Bottom of the lowest band, from local energies, in a simple cubic lattice with space group P2₁3

A particle in the infinite continuum has H = −∇² + V, where

V = 0.3 C₁ + 2 C₂
C₁ = sin(x + y) + sin(x − y) + cyclic
C₂ = cos x cos y cos z

Lengths are in units of a/2π and energies of (2πħ/a)²/2m, for a cube of side a. Reciprocal vectors G = (h, j, l) have integer entries, and |G|² = h² + j² + l². Bound the least energy E₀, which is measured from V's mean. “+ cyclic” adds the two images, under x → y → z → x, of all the terms before it in its sum.

Bounds and percentage ranges are rounded outwards (lower limits down, upper ones up). Percentages come from the printed numbers.

Term by term V ≥ −(0.3×6 + 2×1) = −3.8, and subdividing the cell proves V ≥ v = −2.26. To improve on E₀ ≥ −2.26, write H = (∇ + ∇S)†·(∇ + ∇S) + ε, with S real and periodic. Here ε = V + ∇²S − |∇S|² is the local energy of exp(−S). The first term is nonnegative and annihilates exp(−S), so min ε ≤ E₀ ≤ max ε (Barta).

Build S from C₁ and C₂. Each symmetrized wave C below has −∇²C = tC, so its coefficient in ∇Cᵢ·∇Cⱼ is that in CᵢCⱼ times (tᵢ + tⱼ − t)/2.

wave | t | size at most
C₁ | 2 | 6
C₂ | 3 | 1
C₃ = cos 2x + cos 2y + cos 2z | 4 | 3
C₄ = sin(2x + z) + sin(2x − z) + cyclic | 5 | 6
C₅ = sin 2x cos y sin z + cyclic | 6 | 3
C₆ = cos(2x + 2y) + cos(2x − 2y) + cyclic | 8 | 6
C₇ = sin 2x cos 2y cos z + cyclic | 9 | 3
C₈ = cos 2x cos 2y cos 2z | 12 | 1

C₁² = 3 + 4 C₅ − (1/2) C₆, so |∇C₁|² = 6 − 4 C₅ + C₆
C₁C₂ = (1/4) C₄ + (1/2) C₇, so ∇C₁·∇C₂ = −C₇
C₂² = 1/8 + (1/8) C₃ + (1/16) C₆ + (1/8) C₈, so |∇C₂|² = 3/8 + (1/8) C₃ − (1/16) C₆ − (3/8) C₈

For S = s₁C₁ + s₂C₂, ε has mean −6 s₁² − 0.375 s₂², and its terms include C₁ times 0.3 − 2 s₁ and C₂ times 2 − 3 s₂.

The coefficients 0.15 and 2/3 would make ∇²S cancel V. Tuned for a term-by-term estimate, S = 0.15 C₁ + 0.66 C₂ gives
ε = −0.29835 + 0.02 C₂ − 0.05445 C₃ + 0.09 C₅ + 0.004725 C₆ + 0.198 C₇ + 0.16335 C₈.
The waves add up to at most 1.2391 in size, so E₀ ≥ −1.538.

Tuned for the true minimum, S = 0.12 C₁ + 0.57 C₂ gives
ε = −0.2082375 + 0.06 C₁ + 0.29 C₂ − 0.0406125 C₃ + 0.0576 C₅ + 0.00590625 C₆ + 0.1368 C₇ + 0.1218375 C₈.
At (0, 0, 3π/2), ε ≈ −0.503, and subdivision proves −0.557 ≤ ε ≤ 0.36 everywhere.

Since min ε is concave in S, it can be maximized numerically, and then proved by subdivision. The listed waves join S in order of their terms' sizes in the last ε above. The shortfall is measured from the upper end of −0.2919 ≤ E₀ ≤ −0.2918, which Ritz's method and a Schur complement give in 605 fully symmetric functions (the ground state is positive, so it has that symmetry).

waves in S | rounded coefficients of C₁, C₂ | E₀ ≥ | relative shortfall | time
C₁ and C₂ | 0.12, 0.56 | −0.553 | 90% | 0.1 s
+ C₅, C₇ | 0.13, 0.61 | −0.482 | 65% | 0.3 s
+ C₃, C₄, C₆, C₈ | 0.13, 0.65 | −0.346 | 19% | 4.0 s
+ 8 more from the previous row's ε | 0.14, 0.66 | −0.316 | 8.3% | 0.7 s

Add one wave to C₁ and C₂ and optimize again. C₃ with a rounded coefficient of −0.016 gives E₀ ≥ −0.513 (removing 15% of the shortfall), C₆ with 0.0012 gives −0.546 (2.7%), C₇ with 0.013 gives −0.494 (23%) and C₈ with 0.010 gives −0.523 (11%). C₄ and C₅ each remove little or nothing.

Second-order perturbation theory gives −0.3²×3/2 − 2²×(1/8)/3 ≈ −0.30167, which is provably too low, by 3.3% to 3.4% of |E₀|.